Two unequal rooms joined by two doors

The hard box 0 < x < 19, 0 < y < 8 has a thin hard wall at x = 11, open for 0 < y < 2 and 5 < y < 8. Bound the lowest levels of the continuum −∇².

Bounds, including those on the lowest level's shift, are rounded outwards (lower ones down, upper ones up). Gaps, percentages and the shift come from the printed numbers.

Without the wall, the first levels are 425π²/23104 = 0.1816 and 617π²/23104 = 0.2636. With the doors shut, the first is 185π²/7744 = 0.23578. At energy E, the mode sin qy with q = mπ/8 has κ = √(q² − E), and with unit value at the wall and zero at both ends, its slope drops there by D = κ(coth 11κ + coth 8κ).

Weinstein's method lowers the levels by relaxing ψ = 0 on the wall to the single condition ∫gψ dy = 0. Take g = 3 on (2, 2.25), 2 on (2.25, 4.75) and 6 on (4.75, 5), so that G = ∫g sin qy dy = [3 cos(2q) − cos(9q/4) + 4 cos(19q/4) − 6 cos(5q)]/q. At E = 0.232:

m | κ | D | G | G²/D ≤
1 | 0.278904i | −3.997 | 6.677 | −11.15
2 | 0.6204 | 1.241 | 1.416 | 1.62
3 | 1.075 | 2.150 | −3.133 | 4.57
4 | 1.495 | 2.990 | −0.347 | 0.05
5 | 1.9035 | 3.807 | −0.137 | 0.01
6 | 2.3064 | 4.613 | −1.705 | 0.64
7 | 2.7064 | 5.413 | 0.858 | 0.14
8 | 3.1044 | 6.209 | 1.739 | 0.49
9 | 3.5013 | 7.003 | −0.555 | 0.05
10 | 3.8973 | 7.795 | 0.130 | 0.01

The later terms add at most 1.23, for a total of at most −2.34. A negative total means that the constraint removes the one level below E, so λ₁ ≥ 0.232. From above, let ψ solve −∇²ψ = Eψ in each room. Across the doors it is piecewise linear, with 0 at the ends and 2 at 1, 3 at 1.5, 6 at 5.5 and 6 at 6.5. Its transform is F = [8 sin(3q/2) − 6 sin(2q) − 12 sin(5q) + 12 sin(11q/2) + 4 sin(13q/2)]/q². At E = 0.234:

m | κ | D | F | F²D ≤
1 | 0.28246669i | −8.4265 | 8.5290 | −612.9
2 | 0.61875 | 1.2376 | −7.9529 | 78.3
3 | 1.0742 | 2.1484 | 10.4186 | 233.3
4 | 1.4945 | 2.989 | −0.278 | 0.3
5 | 1.903 | 3.806 | −0.154 | 0.1
6 | 2.306 | 4.612 | 3.161 | 46.1
7 | 2.706 | 5.412 | −1.344 | 9.8
8 | 3.104 | 6.208 | −1.621 | 16.4
9 | 3.501 | 7.002 | 0.283 | 0.6
10 | 3.897 | 7.794 | −0.741 | 4.3

The later terms add at most 49.4, for a total of at most −174.3. This has the sign of ∫|∇ψ|² − Eψ², so λ₁ ≤ 0.234. With several functions of each kind the sums become matrices, whose negative eigenvalues count the levels. The first row below starts afresh, with a constant g on each piece of wall and a single hat function in each door, and later rows subdivide these, most finely near the wall's tips.

functions g, ψ | λ₁ | λ₂ | λ₃ | λ₄ | λ₁'s gap/shift | time
1, 2 | 0.2322 to 0.2340 | 0.2997 to 0.3039 | 0.4642 to 0.4727 | 0.636 to 0.690 | 64% | 90 ms
6, 6 | 0.23285 to 0.23314 | 0.3012 to 0.3019 | 0.4679 to 0.4692 | 0.6811 to 0.6839 | 10% | 0.1 s
12, 13 | 0.232937 to 0.233008 | 0.3014 to 0.3017 | 0.4683 to 0.4687 | 0.6820 to 0.6828 | 2.5% | 0.1 s
24, 28 | 0.2329663 to 0.2329723 | 0.3015 to 0.3016 | 0.4684 to 0.4685 | 0.6823 to 0.6824 | 0.21% | 0.2 s

The shift of λ₁ from the shut room is 0.002807 to 0.002814, and the table divides by the first. That is 5.2% of what removing the wall would give, with 63% of it open.